Lehmann's bounds on three ¹A′ levels of LiHeH⁴⁺ (isosceles triangle with apex angle 45°, R = 1.25 bohr)

Two electrons move in the continuum around fixed nuclei: Li and He are each a distance R from H, at an angle of 45°, where R = 1.25. In atomic units Ĥ = h₁ + h₂ + 1/r₁₂, with h = −∇²/2 − 3/r_Li − 1/r_H − 2/r_He. Energies omit the nuclear repulsion, 6/0.9567 + 2/1.25 + 3/1.25 ≈ 10.272. The point group is Cs, with Li at (0.44, 0, 0), H at (−0.49, −0.83, 0) and He at (−0.42, 0.42, 0). In the sector ¹A′ (totally symmetric), the levels are E₀ ≤ E₁ ≤ …, with each multiplet counted once. Enclose the lowest few together.

Energy bounds are rounded outwards (lower ones and ρ down, upper ones up), and certified gaps are rounded up. Heights above E₀ and their percentages come from the printed bounds.

The states of h below −1.34 are counted by the eigenvalues above 1 of its Birman–Schwinger kernel. Expanding that in 1518 Sturmians, with a bound on the rest, shows that eigenvalue number 15 is at most 0.944, so there are only 14: 10×a′ + 4×a″. Gaussian orbitals |i⟩ approximate those, and 6×a′ + 3×a″ more allow for correlation. Bounds on their residuals prove h ≥ Σ eᵢ|i⟩⟨i| − 1.34(1 − P), where P projects on all 23. These are the main ones used below, with their radius about the centre of charge, their mean inverse distance from each kind of centre (which shows where they sit) and their e:

orbital | √⟨r²⟩ | ⟨1/r_Li⟩ | ⟨1/r_H⟩ | ⟨1/r_He⟩ | e
1a′ | 0.658 | 2.79 | 0.85 | 1.32 | −7.591
2a′ | 0.922 | 1.44 | 0.82 | 2.04 | −4.882
3a′ | 1.18 | 0.96 | 1.41 | 0.93 | −3.750
4a′ | 1.7 | 0.91 | 0.56 | 0.69 | −2.769
5a′ | 1.8 | 0.76 | 0.76 | 0.73 | −2.182
6a′ | 1.9 | 0.68 | 0.67 | 0.75 | −2.123

Without repulsion a configuration has its bare energy, the sum of its e. A state with an electron outside P is only known to lie above −7.591 − 1.34 = −8.931, a ceiling on every bound from these orbitals. Bazley's projection restores part of the repulsion: by Cauchy–Schwarz, 1/r₁₂ is at least the operator that is (Q r₁₂ Q)⁻¹ on a set Q of configurations and 0 elsewhere, so that replacement lowers every level.

Alone in Q, a configuration is lifted by 1/⟨r₁₂⟩, which is less than its true ⟨1/r₁₂⟩, while the others stay at their bare energies. The lowest few are:

sector | configuration | bare | ⟨r₁₂⟩ | bare + 1/⟨r₁₂⟩ | ⟨1/r₁₂⟩
¹A′ | (1a′)² | −7.591 − 7.591 = −15.182 | 0.7617 | −13.87 | 1.78
¹A′ | 1a′ 2a′ | −7.591 − 4.882 = −12.473 | 0.9433 | −11.41 | 1.48
¹A′ | 1a′ 3a′ | −7.591 − 3.750 = −11.341 | 1.235 | −10.53 | 1.04
¹A′ | 1a′ 4a′ | −7.591 − 2.769 = −10.360 | 1.599 | −9.73 | 0.868
¹A′ | 1a′ 5a′ | −7.591 − 2.182 = −9.773 | 1.704 | −9.19 | 0.754
¹A′ | (2a′)² | −4.882 − 4.882 = −9.764 | 1.082 | −8.84 | 1.29
¹A′ | 1a′ 6a′ | −7.591 − 2.123 = −9.714 | 1.996 | −9.21 | 0.675

That projection supplies a ρ ≤ Eₙ. Take the lowest n Ritz functions ψ of K correlated Gaussians, with upper bounds λ and residuals r = (Ĥ − λ)ψ. If their matrix of (Ĥ − x)(Ĥ − ρ) has k negative eigenvalues, then at least k levels lie between x and ρ, so Eₙ₋ₖ > x. That is Lehmann's bound. Even with half its kinetic energy, h is certified to stay above −12.5. So with T the electrons' kinetic energy and any s > 0, Ĥ + c ≥ (T + s)/2 for c = 25 + s/2. Dividing the product by Ĥ + c gives a weighted bound, in which (ρ + c)μ takes the place of ‖r‖² when x is near λ, for a certified μ ≥ 2⟨r|(T + s)⁻¹|r⟩. For comparison, "one by one" estimates the gap from applying that to single functions from the top down, each taking as its ρ the better of the result for the level above and Bazley's bound on it.

¹A′ has 16·17/2 (a′⊗a′) + 7·8/2 (a″⊗a″) = 164 configurations. With Q made from the lowest orbitals:

orbitals | size of Q | E₀ ≥ | E₁ ≥ | E₂ ≥ | E₃ ≥
1 | 1 | −13.870 | −12.473 | −11.341 | −10.360
2 | 3 | −13.825 | −11.356 | −11.341 | −10.360
3 | 6 | −13.816 | −11.353 | −10.523 | −10.360
4 | 7 | −13.812 | −11.353 | −10.523 | −10.360
6 | 16 | −13.782 | −11.344 | −10.515 | −9.714
9 | 31 | −13.774 | −11.307 | −10.510 | −9.693
14 | 65 | −13.763 | −11.303 | −10.483 | −9.669
18 | 99 | −13.750 | −11.267 | −10.468 | −9.668
23 | 164 | −13.655 | −11.180 | −10.421 | −9.608

Take n = 3, ρ = −9.608, s = 5 and c = 27.5. In brackets is each Ritz value's gap to its weighted lower bound, with both rounded outwards:

K | λ₀ | λ₁ | λ₂ | seconds
12 | −13.455 (1.740) | −10.947 (3.299) | −10.199 (3.191) | 0.6
24 | −13.525 (0.262) | −11.038 (1.129) | −10.331 (1.603) | 1.4
48 | −13.544 (0.060) | −11.068 (0.218) | −10.371 (0.506) | 3.5
96 | −13.5491 (0.0096) | −11.075 (0.044) | −10.381 (0.113) | 9.2
192 | −13.5498 (0.0015) | −11.0765 (0.0069) | −10.383 (0.018) | 30
384 | −13.54993 (0.00024) | −11.0767 (0.0013) | −10.3836 (0.0030) | 120

At K = 384, the certified gaps compare with the estimates from the matrix's diagonal alone:

level | ‖r‖²/(ρ − λ) | unweighted gap | μ(ρ + c)/(ρ − λ) | weighted gap | one by one
E₀ | 0.802/3.94193 ≈ 0.20 | 0.21 | 4.89×10⁻⁵·17.892/3.94193 ≈ 0.00022 | 0.00024 | 0.00032
E₁ | 0.847/1.4687 ≈ 0.58 | 0.60 | 9.39×10⁻⁵·17.892/1.4687 ≈ 0.0011 | 0.0013 | 0.0023
E₂ | 0.969/0.7756 ≈ 1.2 | 1.3 | 0.000128·17.892/0.7756 ≈ 0.0030 | 0.0030 | 0.0030

level | leading configurations (uncertified) | best enclosure | height above E₀
E₀ | (1a′)² 97% | [−13.55017, −13.54993] | —
E₁ | 1a′ 2a′ 95% | [−11.0780, −11.0767] | [2.47193, 2.47347] (±0.031%)
E₂ | 1a′ 3a′ 96% | [−10.3866, −10.3836] | [3.16333, 3.16657] (±0.051%)